Heat-bath dynamics of sequences of 3 letters with forbidden neighbours

Each site of an infinite chain holds one of a, b, c. There may be no string bb, cb or cc. All allowed configurations have equal weight. At rate 1 each site is redrawn given all the others. Bound the generator's gap Δ in equilibrium.

All bounds are rounded outwards (lower ones down, upper ones up). The percentage width comes from the printed bounds.

Minus the generator is H = Σhᵢ, with projectors hᵢ = 1 − (conditional average over site i). In each context, with a dot for that site, the odds of a:b:c are
1:1:1 in a·a
1:1:0 in a·c
1:0:1 in b·a
Elsewhere its value is forced.
The moves connect all fillings of 2 or more sites, so only constants are invariant.

Path coupling gives Δ ≥ κ if a one-site difference between two copies always heals faster, by κ, than it spreads. The same update rule extends to forbidden configurations, so the copies may pass through those. The difference heals at rate 1, and spreads at the total variation by which it shifts a neighbour's law. When the site beyond is a, b, c, that is:
difference | left | right | worst total
a/b | 2/3, 1/2, 0 | 1/3, 0, 1/2 | 7/6
a/c | 1/3, 1/2, 0 | 2/3, 0, 1/2 | 7/6
b/c | 1/2, 0, 0 | 1/2, 0, 0 | 1
So κ = 1 − 7/6 = −1/6, which fails.

On 2 free sites (in parentheses) between fixed ones, the nonzero blocks of H are
a(aa,ab,ac,ba,bc,ca)a: [[8,−2,−2,−2,0,−2], [−2,4,−2,0,0,0], [−2,−2,7,0,−3,0], [−2,0,0,7,−3,−2], [0,0,−3,−3,6,0], [−2,0,0,−2,0,4]]/6, eigenvalues 0, 1/2, 2/3, 4/3, 3/2, …
a(aa,ba,ca)b (and 1 more with this spectrum): [[2,−1,−1], [−1,2,−1], [−1,−1,2]]/3, eigenvalues 0, 1 (×2)
a(aa,ab,ba,ca)c (and 1 more with this spectrum): [[7,−3,−2,−2], [−3,3,0,0], [−2,0,4,−2], [−2,0,−2,4]]/6, characteristic polynomial x(x − 1)(3x² − 6x + 2), eigenvalues 0, (3 − √3)/3, 1, (3 + √3)/3
b(aa,ca)b (and 1 more with this spectrum): [[1,−1], [−1,1]]/2, eigenvalues 0, 1
b(aa,ab,ca)c: [[2,−1,−1], [−1,1,0], [−1,0,1]]/2, eigenvalues 0, 1/2, 3/2

A short certificate, checked exactly, is M = 0.5{h₁,h₂} + 0.5{h₂,h₃} + {h₁,h₃} + ΣᵢΣ_P aᵢ(P) Pᵢ ≥ 0, where h = ΣP, with one projector P for each context:
context | a₁, a₂, a₃ | 1 − Σa
a·a | 0.2, 0.4, 0.2 | 0.2
a·c | 0.1, 0.45, 0.25 | 0.2
b·a | 0.26, 0.47, 0.07 | 0.2
The anticommutators have total weight 1 at each distance up to 2, as in H², and farther terms commute and have products ≥ 0. So the translates of M add up to at most H² − 0.2H, and Δ ≥ 0.2.

The transfer matrix on a, b, c is [[1,1,1], [1,0,1], [1,0,0]]. From x³ − x² − 2x − 1 = 0 its top eigenvalue is 2.148, with left vector (1, 0.4656, 0.6823) and right (1, 0.6823, 0.4656). Unrounded, these give P(aa) = 0.2847, P(ab) = 0.1943, P(ac) = 0.1325, P(ba) = 0.1325, P(bc) = 0.0617, P(ca) = 0.1943.

Upper bounds. A test function Σₓe^(ikx)uₓ gives Δ ≤ f/S, its Dirichlet form over its variance, per site. Below, [w] is 1 where the string w occurs and 0 elsewhere. For u = [a] at k = π, f sums probability × rate × |change|² over one direction of each move that contributes: (b→a)a 0.133 × 1/3 × 1; (b→a)c 0.0617 × 1/2 × 1; a(c→a) 0.133 × 1/3 × 1; b(c→a) 0.0617 × 1/2 × 1. S is the Fourier sum of the covariances at all distances, and both come from unrounded values. The best few distinct bounds from each length of string, with k the best multiple of π/2 or π/3 for each u:
u | mean | covariance at distance 0, 1, … | k | S | f | Δ ≤
[a] | 0.611 | 0.238, −0.0892, 0.0237 | π | 0.468 | 0.150 | 0.321
[b] | 0.194 | 0.157, −0.0377, 0.00437 | π | 0.2340 | 0.1192 | 0.510
[a] − [b] | 0.417 | 0.632, −0.216, 0.0518 | π | 1.17 | 0.419 | 0.359
[b] − [c] | 0 | 0.389, −0.0617, −0.00623 | 2π/3 | 0.4779 | 0.3268 | 0.684
[ab] | 0.194 | 0.157, −0.0377, 0.00437 | π | 0.2340 | 0.1192 | 0.510
[ac] | 0.133 | 0.115, −0.0176, 0.0112 | π | 0.183 | 0.119 | 0.651
[aba] | 0.133 | 0.115, −0.0176, 0.0112 | π | 0.183 | 0.119 | 0.651
[abc] | 0.0617 | 0.0579, −0.00381, −0.00381 | 2π/3 | 0.07094 | 0.06171 | 0.870
Optimizing u on 2, 3, 4, 5, 6 sites (3, 7, 15, 32, 69 parameters, 0.1 s) gives Δ ≤ 0.320, 0.30251, 0.302347, 0.302326, 0.302323 at k = 11π/12.

Lower bounds. Let εₘ be the least nonzero level of m consecutive terms with the worst fixed boundary. Terms more than 1 apart commute, so their products are ≥ 0, and ‖h‖ ≤ 1. Squaring the block and adding its translates, as Knabe did, then gives Δ ≥ (mεₘ − 1)/(m − 1). Gosset and Mozgunov's weights j(m + 1 − j) on the terms give (ε₇ − 1/12) at m = 7. More flexibly, a semidefinite program makes Σᵢⱼhᵢhⱼ/(m − |i − j|) − γΣhᵢ/m + Y⊗1 − 1⊗Y ≥ 0 on the block, where Y acts on the excited states of m − 1 terms, within each class of strings that they connect. Over all translates Y cancels and only distant products are missing, so H² ≥ γH and Δ ≥ γ.
m | largest matrix | εₘ ≥ | that boundary | Knabe | Gosset–Mozgunov | unknowns in Y | γ | seconds
2 | 6 | 0.4226 | a…c | none | none | 5 | 0.0311 | 0.04
3 | 13 | 0.3153 | b…c | none | 0.0212 | 38 | 0.273 | 0.05
4 | 28 | 0.3182 | b…c | 0.0909 | 0.140 | 210 | 0.3007 | 0.1
5 | 60 | 0.3093 | b…c | 0.136 | 0.182 | 1041 | 0.30214 | 0.8
6 | 129 | 0.3067 | b…c | 0.168 | 0.206 | 4964 | 0.302275 | 31
7 | 277 | 0.3054 | b…c | 0.189 | 0.222 | – | not run | 0.1

What mattered at m = 5. Each version of that inequality is limited by a worst block state (uncertified), whose products at distance 0, 1, … add up to about the best γ, in units of its energy. With Y = 0 it has 11, 26, 26, 26, 11% of its energy on successive terms, whereas Y forces equal shares.
version | % of its energy in the leading contexts | products by distance | γ
Y = 0 | a·a: 57.0, a·c: 21.5, b·a: 21.5 | 1.000, −0.907, 0.062, 0.0003, ≈0 | 0.155
no products beyond distance 1 | a·a: 63.2, a·c: 18.4, b·a: 18.4 | 1.000, −0.823 | 0.177
full | a·a: 60, a·c: 20, b·a: 20 | 1.000, −0.753, 0.055, 0.0003, ≈0 | 0.30214

So 0.302275 ≤ Δ ≤ 0.302323, a width of 0.016% of the upper bound.